Bose–Hubbard model on the square lattice at filling 2

Each site of the infinite square lattice holds any number of bosons, n = b†b. A site has 4 neighbours.
H = −Σ_⟨ij⟩ K_ij + Σ u_i, with K_ij = b_i†b_j + h.c. and u = 3n(n − 1).
Bound e, the lowest energy per site at mean density ⟨n⟩ = 2.

Bounds and percentage ranges are rounded outwards (lower ends down, upper ends up). Gaps and other percentages come from the printed numbers.

Anderson's bound writes H as a sum of overlapping cluster Hamiltonians h, each at least its lowest level. A chemical potential handles the density: replacing u by v = u − 4.3n shifts e by −8.6. Each h conserves N = Σ n, so small N can be diagonalized (levels at or near the minimum are rounded down, to certified floors). For the tail of large N, h is bounded by a sum of one-site floors, since ±K_ij ≤ n_i + n_j.
A bond has h = −K₁₂ + ¼(v₁ + v₂). On |2, 2⟩, |3, 1⟩, |4, 0⟩ (symmetrized) it is [−1.3, −2√3, 0; −2√3, 0.2, −2; 0, −2, 4.7]. For N = 0…5 the lowest levels are 0, −2.075, −3.536, −4.266, −4.2768, −3.552. For whole n the floor is 0.75n² − 2.825n ≥ n − 4.725 on each end, so h ≥ N − 9.45, which is at least −3.45 from N = 6 on. So e ≥ 8.6 + 2 × (−4.2768) ≥ 0.046.

For the star of bonds around a site, let h be 0.6u − 3.78n at the centre, plus the mean of 0.4u − 1.8n − 2K over its 4 neighbours. For N = 0…13 the lowest levels are 0, −4.057, −5.749, −6.969, −7.953, −8.753, −9.387, −9.858, −10.17, −10.327, −10.3307, −10.183, −9.886, −9.438, and none is below −8.843 from there to N = 16. For whole n the floor is 1.8n² − 7.58n ≥ n − 9.96 on the centre and 0.3n² − 1.25n ≥ n − 4.2 on each of 4 tips, so h ≥ N − 26.76, which is at least −9.76 from N = 17 on. The stars add up to H with u replaced by u − 5.58n, so e ≥ 11.16 − 10.3307 ≥ 0.829.

Trial states bound e from above. The best Gutzwiller product of one-site states that was found has probabilities P(0), P(1), … ≈ 0.022, 0.251, 0.471, 0.219, 0.035, 0.002, <0.001, … with |⟨b⟩| = 1.31. From its unrounded amplitudes, on-site energy 8.156 and hopping −6.884 give e ≤ 1.272. Products of clusters of 2 sites, holding 1/4 of the bonds, give 1.242. Those of 4 sites, holding 1/2 of the bonds, give 1.207.

In the table, a cluster's bonds first have equal weights within a class, each with its share of its ends. Then each u, n and bond gets its own weight. The chemical potential is optimized for every entry. Sectors up to the listed N are certified one by one, on symmetric states, which hold the lowest level by Perron–Frobenius. A double star is a bond and every bond that touches it. An asterisk means that the tail's floor is reached, so a higher N could do better. Gaps from the reweighted bounds to 1.207 are relative to T = 6.91, the size of the hopping energy in the cluster product.
clusters | sites | N ≤ | states in the largest sector | e ≥ (equal) | e ≥ (reweighted) | gap | seconds
bonds | 2 | 24 | 13 | 0.046 | 0.046 | 17% | 0.05
4-rings | 4 | 12 | 72 | 0.667 | 0.667 | 7.8% | 0.05
stars | 5 | 19 | 609 | 0.814 | 0.829 | 5.5% | 0.5
two 4-rings on one bond | 6 | 18 | 8536 | 0.828 | 0.858* | 5.1% | 1
double stars | 8 | 23 | 56805 | 0.762* | 0.856* | 5.1% | 13

For the two 4-rings on one bond, leaving the weights of n, of u or of the bonds unoptimized gives 0.835, 0.831 or 0.830. With all weights free, also making equivalent sites agree on every P(n) up to n = 5 adds nothing visible. Thus 0.858 ≤ e ≤ 1.207, and the Gutzwiller bound is too high by 0.94% to 6.0% of T.

With the hopping scaled by s, using reweighted stars:
s | e ≥ | Gutzwiller e ≤ | its largest |⟨b⟩|
1/4 | 5.548 | 5.775 | 0.97
1/2 | 4.197 | 4.509 | 1.21
3/4 | 2.568 | 2.952 | 1.28
5/4 | −0.972 | −0.480 | 1.33
3/2 | −2.813 | −2.280 | 1.35
2 | −6.573 | −5.973 | 1.37
As e is concave in s, the true hopping energy at s = 1 is at least (−6.573 − 1.207)/1 = −7.78 and at most (1.207 − 4.197)/0.5 = −5.98.